¹³⁵Sn in the f7/2–p3/2–p1/2–h9/2–f5/2 shell model with a surface delta force, spin 1/2

¹³⁵Sn is modelled as three neutrons outside an inert ¹³²Sn core, in the finite basis of the orbits 1f7/2, 2p3/2, 2p1/2, 0h9/2 and 1f5/2 at ε = 0, 0.9, 1.4, 1.6 and 2 MeV. They interact only through the surface delta force −4πA δ(Ω₁₂), with all radial integrals set to 1 and A = 0.12 MeV. Bound E, the lowest of the 24 levels with spin I = 1/2.

Bounds are rounded outwards (lower ones down, upper ones up). Gaps come from the printed numbers, and each set of other percentages is rounded to sum to 100%, counting any unlisted rest.

Some diagonal elements of the interaction V, in MeV:
f7/2–f7/2, J = 0, 2, 4, 6: −0.48, −0.11, −0.06, −0.03
f7/2–p3/2, J = 2…5: −0.25, 0, −0.08, 0
f7/2–p1/2, J = 3, 4: 0, −0.11
p3/2–p3/2, J = 0, 2: −0.24, −0.05
p3/2–p1/2, J = 1, 2: 0, −0.10
p1/2–p1/2, J = 0: −0.12
Between J = 0 pairs in f7/2, p3/2, p1/2, h9/2, f5/2, V ≈ [−0.48, −0.34, −0.24, −0.54, −0.42; −0.34, −0.24, −0.17, −0.38, −0.29; −0.24, −0.17, −0.12, −0.27, −0.21; −0.54, −0.38, −0.27, −0.60, −0.46; −0.42, −0.29, −0.21, −0.46, −0.36].

Average over all determinants of (f7/2)³. Pair counts times means of the unrounded V are 3·(−0.069) for f7/2–f7/2. With Σε = 0, this centroid, taken without regard to spin, is −0.21.

H is the sum over 3 pairs of V + (ε₁ + ε₂)/2, whose lowest eigenvalues are at least −1.011 (J = 0), −0.455 (J = 2), −0.168 (J = 4) and −0.049 (J = 6). So E ≥ 3·(−1.011) ≥ −3.04. By Sasaki's bound one pair state holds at most (3 − 1)/2 = one pair, so filling the multiplets gives E ≥ 1·(−1.011) + 2·(−0.455) ≥ −1.93.

Minimizing ⟨H⟩ over two-body density matrices that obey necessary conditions gives a lower bound. Coupled to good angular momentum, the matrix has 241 entries, with ⟨I²⟩ = 3/4. D, Q and G require ⟨O†O⟩ ≥ 0 for O = aa, a†a† and a†a, and T1 and T2 require ⟨O†O + OO†⟩ ≥ 0 for a†a†a† and a†a†a, in blocks labelled by the rank of O. Where a row's optimum clearly violates a block not yet imposed, one is named.
conditions | blocks, largest size | E ≥ | gap | violated eigenvalue | time
D | 9, 11 | −1.99 | 137% | G(3): −0.16 | 40 ms
DQ | 18, 11 | −1.99 | 137% | G(3): −0.16 | 80 ms
DG | 19, 20 | −1.11 | 88% | T2(3/2): −0.0024 | 0.2 s
DQG | 28, 20 | −1.11 | 88% | T2(3/2): −0.0024 | 0.3 s
+T1 | 40, 65 | −1.11 | 88% | T2(3/2): −0.0024 | 3 s
+T2 | 53, 204 | −1.10 | 88% | – | 45 s
From above, diagonalization (417 states, 40 ms) gives 0.48. So −1.10 ≤ E ≤ 0.48 MeV, with the lower bound from the +T2 row, whose own certificate isn't printed. Gaps to that upper bound are shares of 1.80 MeV, the depth of V's lowest eigenvalue.

In the trial state, the DQG certificate's squares make up its gap of 1.59 MeV (G 86%, D 14%). Of its 10 G blocks, these matter most. Listed, from unrounded values, are the lowest eigenvalue at the DQ optimum, the MeV lost if the block is dropped, its squares' value in the trial state, and the main transitions in its leading square.
block | eigenvalue | loss | value | transitions
(1) | −0.06 | 0.054 | 0.15 | 52% h9/2→f7/2, 18% f5/2→p3/2, 7% h9/2→h9/2
(5) | −0.06 | 0.051 | 0.34 | 17% f5/2→h9/2, 17% h9/2→h9/2, 16% f5/2→f5/2
(3) | −0.16 | 0.049 | 0.44 | 23% h9/2→p3/2, 14% h9/2→h9/2, 11% f5/2→h9/2
(2) | −0.06 | 0.0087 | 0.17 | 24% h9/2→f7/2, 19% f5/2→f7/2, 12% f5/2→h9/2
(4) | −0.05 | 0.0071 | 0.23 | 24% h9/2→f7/2, 21% f5/2→f7/2, 13% p1/2→f7/2

The orbits' occupations (uncertified), and the number of pairs in the fullest J = 0 state:
optimum | f7/2 | p3/2 | p1/2 | h9/2 | f5/2 | pairs
DQ | 2.31 | 0.25 | 0.08 | 0.22 | 0.13 | 1.93
DQG | 2.68 | 0.12 | 0.03 | 0.12 | 0.05 | 1.33
+T1 | 2.68 | 0.12 | 0.03 | 0.12 | 0.05 | 1.33
+T2 | 2.69 | 0.11 | 0.03 | 0.12 | 0.05 | 1.33
diagonalization | 1.86 | 0.22 | 0.77 | 0.10 | 0.06 | 0.76

The lowest level of each of these spins, with the same H, has these two lower bounds and upper bound:
I | DQG | +T2 | E ≤
1/2 | −1.11 | −1.10 | 0.48
3/2 | −1.09 | −1.07 | −0.36
5/2 | −1.05 | −1.00 | −0.45
7/2 | −0.99 | −0.91 | −0.72
9/2 | −0.90 | −0.78 | −0.24
11/2 | −0.76 | −0.61 | −0.27
13/2 | −0.57 | −0.41 | 0.68
These figures can't order I = 1/2, 3/2, 5/2 or 9/2 against I = 7/2. Above the I = 7/2 level, I = 11/2 lies at 0.11 to 0.64 and I = 13/2 lies at 0.31 to 1.59 MeV.